Ground-state bootstrap of an anharmonic well in a magnetic field

A spinless particle of unit mass and charge moves in ℝ², with ħ = 1, in a uniform field B = 2 across the plane. H = ½(p − A)² + V, with A = ½B(−y, x) and
  V = −3(x² + y²) + (x² + y²)² − 3x²y² + 0.5x².
Bound the ground energy E₀ on both sides.

Bounds, including those on V and trial energies, are rounded outwards (lower ones down, upper ones up). Widths, growth factors and percentages come from the printed numbers, and keep two significant digits.

Expanded,
  H = 0.5p_x² + 0.5p_y² − xp_y + yp_x + x⁴ − x²y² + y⁴ − 2x² − 2.5y².
Means are averaged over the symmetries (x, y) → (−x, −y); y → −y with complex conjugation. The equations of motion are
  i[H, x] = p_x + y
  i[H, y] = p_y − x
  i[H, p_x] = p_y − 4x³ + 2xy² + 4x
  i[H, p_y] = −p_x + 2x²y − 4y³ + 5y
and stationarity gives
  O = xy: ⟨xp_y⟩ + ⟨yp_x⟩ − ⟨x²⟩ + ⟨y²⟩ = 0
  O = xp_x: ⟨p_x²⟩ + ⟨xp_y⟩ + ⟨yp_x⟩ − 4⟨x⁴⟩ + 2⟨x²y²⟩ + 4⟨x²⟩ = 0
  O = yp_y: ⟨p_y²⟩ − ⟨xp_y⟩ − ⟨yp_x⟩ + 2⟨x²y²⟩ − 4⟨y⁴⟩ + 5⟨y²⟩ = 0
No operator lowers the ground energy, so ⟨O†[H, O]⟩ ≥ 0:
  O = x − iy: −⟨xp_y⟩ + ⟨yp_x⟩ + ⟨x²⟩ + ⟨y²⟩ + 1 ≥ 0
  O = p_x + ip_y: −⟨p_x²⟩ − ⟨p_y²⟩ + 4⟨x³p_y⟩ + 2⟨x²yp_x⟩ − 2⟨xy²p_y⟩ − 4⟨y³p_x⟩ − 4⟨xp_y⟩ + 5⟨yp_x⟩ + 5⟨x²⟩ + 5⟨y²⟩ − 4.5 ≥ 0
  O = p_x − ip_y: ⟨p_x²⟩ + ⟨p_y²⟩ − 4⟨x³p_y⟩ − 2⟨x²yp_x⟩ + 2⟨xy²p_y⟩ + 4⟨y³p_x⟩ + 4⟨xp_y⟩ − 5⟨yp_x⟩ + 5⟨x²⟩ + 5⟨y²⟩ − 4.5 ≥ 0
  O = p_x − ix: −⟨p_x²⟩ + ⟨xp_y⟩ − ⟨yp_x⟩ − 4⟨x⁴⟩ + 2⟨x²y²⟩ + 10⟨x²⟩ − ⟨y²⟩ − 1.5 ≥ 0
  O = p_y − iy: −⟨p_y²⟩ + ⟨xp_y⟩ − ⟨yp_x⟩ + 2⟨x²y²⟩ − 4⟨y⁴⟩ − ⟨x²⟩ + 11⟨y²⟩ − 2 ≥ 0
Products of x and p are Weyl-ordered.

The lowest Landau level and V ≥ −7.584, which a sum of squares proves, give E₀ ≥ −6.584. With mixed moments, H equals −7 + Σ v†Gv, where the positive pivots of G's Gaussian elimination show that it is a sum of squares:
  v = (y², x², 1), G = [1, −0.5, −1.505; −0.5, 1, −1.255; −1.505, −1.255, 7.98], pivots ≈ 1.0, 0.75, 0.34
    v†Gv = x⁴ − x²y² + y⁴ − 2.51x² − 3.01y² + 7.98
  v = (p_y, ip_x, iy, x), G = [0.5, −0.49, −0.49, −0.5; −0.49, 0.5, 0.5, 0.49; −0.49, 0.5, 0.51, 0.49; −0.5, 0.49, 0.49, 0.51], pivots ≈ 0.50, 0.020, 0.010, 0.010
    v†Gv = 0.5p_x² + 0.5p_y² − xp_y + yp_x + 0.51x² + 0.51y² − 0.98
So E₀ ≥ −7.

By themselves, squares O†O with O above weight 2 add nothing, since their leading terms can't cancel. They count in the rows that impose both ⟨O†O⟩ ≥ 0 and ⟨O†[H, O]⟩ ≥ 0. The weights are 1 for x and y and 2 for each momentum. The table has the least and greatest ⟨H⟩ that the constraints allow, for all O up to a weight, from exactly checked semidefinite duals. The width between them is relative to E₀ − min V ≈ 4.33.

constraints | free moments | lower | upper | width | seconds
squares only | 9 | −6.584 | none | — | 0.02
both, weight 2 | 7 | −6.584 | −0.52 | 1.4 | 0.03
both, weight 3 | 15 | −3.72 | −0.52 | 0.74 | 0.05
both, weight 4 | 24 | −3.314 | −1.75 | 0.36 | 0.1
both, weight 5 | 39 | −3.259 | −3.02 | 0.055 | 0.4
both, weight 6 | 55 | −3.2502 | −3.234 | 0.0037 | 2
both, weight 7 | 79 | −3.24869 | −3.236 | 0.0029 | 8
both, weight 8 | 104 | −3.2484854 | −3.237 | 0.0027 | 32
both, weight 9 | 139 | −3.24847768 | −3.2429 | 0.0013 | 130

A trial state with 46 oscillator states a mode gives E₀ ≤ −3.24847758. With constraints left out at weight 6, each bound's distance from the opposite end of the best interval, [−3.24847768, −3.24847758], grows by the factor in brackets:

restriction | lower | upper
momenta appear in no product | −4.10 (×490) | −0.52 (×190)
no product of two momenta | −3.273 (×14) | −2.69 (×39)
no O above weight 2 mixes variables | −3.52 (×160) | −1.35 (×130)
⟨O†[H, O]⟩ ≥ 0 only to weight 5, stationarity kept | −3.259 (×6.1) | −3.02 (×16)
⟨O†O⟩ only to weight 5 | −3.2536 (×3.0) | −3.227 (×1.5)

With ⟨H⟩ at most the trial state's energy, the constraints bound other means, beside uncertified values.

mean of | certified at weight 6 | an optimum with squares only
L = xp_y − yp_x | [4.209, 4.274] | 4.50
x² + y² | [4.508, 4.531] | 5.50
x² − y² | [−0.1829, −0.1755] | −0.17
(x² + y²)² | [23.38, 23.54] | 30.25

The trial states (x + iy)ᵐ exp(−(x² + y²)/4v) have energies
  m = 0: 0.25/v − 4.5v + 5v² ≤ −0.509 at v = 0.54
  m = 1: 0.5/v − 1 − 9v + 15v² ≤ −0.950 at v = 0.4
  m = 2: 0.75/v − 2 − 13.5v + 30v² ≤ −0.916 at v = 0.34
At B = 0, weight 6 and a trial state put the ground energy in [−3.40020, −3.39938], so the diamagnetic shift is in [0.150902, 0.151723]. Keeping the zero-field state adds B²⟨x² + y²⟩/8 ≈ 2.20, which is 1400% above the shift's upper bound. In other fields, at weight 6:

B | E₀ | ⟨xp_y − yp_x⟩
1 | [−3.359, −3.334] | [2.03, 2.15]
3 | [−3.0863, −3.0769] | [6.470, 6.551]
4 | [−2.8756, −2.8698] | [8.808, 8.866]